Low levels of the soft-core Coulomb potential, bounded by tangent power laws

In the continuum in three dimensions, H = −½∇² + V(r) in atomic units, with V(r) = −1/√(r² + 900). A level (n,ℓ) has n radial nodes and angular momentum ℓ. Bound (0,0), (0,1), (1,1), (0,3), (2,0), (1,2), (0,4), (2,1) and (3,0), with errors relative to each level's binding energy.

Bounds are rounded outwards (lower ones down, upper ones up). Errors and gaps come from the printed numbers.

Here V′ = r/(900 + r²)^(3/2) is positive, and V″ = −2(r² − 450)/(900 + r²)^(5/2). If V is a convex function of h(r), each tangent c + a h lies below V and bounds every level from below, by min–max. Concavity gives upper bounds. Any contact radius t is valid. The tables round the best t, and give the tangent's a and c, the level in the potential a h, and the bound that results. Errors are measured from the middle of the node count's intervals, in the last table.

For h = −1/r, rV″ + 2V′ = 2700r/(900 + r²)^(5/2) is positive, so V is convex in h. Then a = t³/(900 + t²)^(3/2) and c = −900/(900 + t²)^(3/2). The Coulomb levels give E ≥ c − 0.5a²/N², with N = n + ℓ + 1. This is best where t³V′ = t⁴/(900 + t²)^(3/2) equals N².
level | N | t | a | c | level of a h | lower | error
(0,0) | 1 | 13.8 | 0.07299 | −0.02499 | −0.00266 | −0.0277 | 8.4%
(0,1) | 2 | 21 | 0.1886 | −0.01833 | −0.00445 | −0.0228 | 7.4%
(1,1) | 3 | 28 | 0.3177 | −0.01302 | −0.00561 | −0.0187 | 22%
(0,3) | 4 | 36 | 0.453376 | −0.008746 | −0.006423 | −0.01517 | 5.2%
(2,0) | 3 | 28 | 0.3177 | −0.01302 | −0.00561 | −0.0187 | 39%
(1,2) | 4 | 36 | 0.4534 | −0.00875 | −0.00642 | −0.0152 | 18%
(0,4) | 5 | 44 | 0.5640 | −0.005959 | −0.006362 | −0.01233 | 4.3%
(2,1) | 4 | 36 | 0.4534 | −0.00875 | −0.00642 | −0.0152 | 32%
(3,0) | 4 | 36 | 0.4534 | −0.00875 | −0.00642 | −0.0152 | 50%

For h = r², rV″ − V′ = −3r³/(900 + r²)^(5/2) is negative, so V is concave in h. Then a = 0.5/(900 + t²)^(3/2) and c = −1.5(600 + t²)/(900 + t²)^(3/2). The oscillator gives E ≤ c + M√(0.5a), with M = 4n + 2ℓ + 3. This is best where t³V′ = t⁴/(900 + t²)^(3/2) equals 0.25M².
level | M | t | a | c | level of a h | upper | error
(0,0) | 3 | 17.5 | 0.000011935 | −0.0324477 | 0.0073285 | −0.02511 | 1.8%
(0,1) | 5 | 25 | 8.3959×10⁻⁶ | −0.030855 | 0.010244 | −0.02061 | 2.9%
(1,1) | 9 | 40 | 4.000×10⁻⁶ | −0.02640 | 0.01273 | −0.0136 | 12%
(0,3) | 9 | 40 | 4.0000×10⁻⁶ | −0.026400 | 0.012728 | −0.01367 | 5.2%
(2,0) | 11 | 49 | 2.636×10⁻⁶ | −0.02373 | 0.01263 | −0.0111 | 17%
(1,2) | 11 | 49 | 2.636×10⁻⁶ | −0.02373 | 0.01263 | −0.0111 | 14%
(0,4) | 11 | 49 | 2.6363×10⁻⁶ | −0.023735 | 0.012629 | −0.01110 | 6.1%
(2,1) | 13 | 59 | 1.724×10⁻⁶ | −0.02111 | 0.01207 | −0.0090 | 22%
(3,0) | 15 | 72 | 1.054×10⁻⁶ | −0.01828 | 0.01089 | −0.0073 | 28%

A validated node count gives the true levels. They are shown with the gap between the best bounds above, the uncertified mean radius, and the local power 1 + rV″/V′ there:
level | E between | envelope gap | ⟨r⟩ | power
(0,0) | −0.025563 and −0.025562 | 10% | 17.0 | 1.27
(0,1) | −0.021233 and −0.021232 | 10% | 24.4 | 0.81
(1,1) | −0.015384 and −0.015383 | 33% | 39.5 | 0.10
(0,3) | −0.014418 and −0.014417 | 10% | 39.8 | 0.09
(2,0) | −0.013416 and −0.013415 | 57% | 47.8 | −0.15
(1,2) | −0.012916 and −0.012915 | 32% | 48.3 | −0.16
(0,4) | −0.011826 and −0.011825 | 10% | 48.7 | −0.17
(2,1) | −0.01150 and −0.01149 | 54% | 57.2 | −0.35
(3,0) | −0.01017 and −0.01016 | 78% | 66.8 | −0.50

Of the eight steps between these levels in order of energy, the envelopes prove (0,0) < (0,1) and (0,1) < (1,1). Convexity in −1/r itself (Baumgartner–Grosse–Martin) puts (2,0) above (1,1), (1,2) above (0,3), (2,1) above (1,2) and (3,0) above (2,1), in fact by 0.0020, 0.0015, 0.0014 and 0.0013. Concavity in r² puts (1,1) below (0,3), (2,0) below (1,2) and (1,2) below (0,4), in fact by 0.00097, 0.00050 and 0.0011.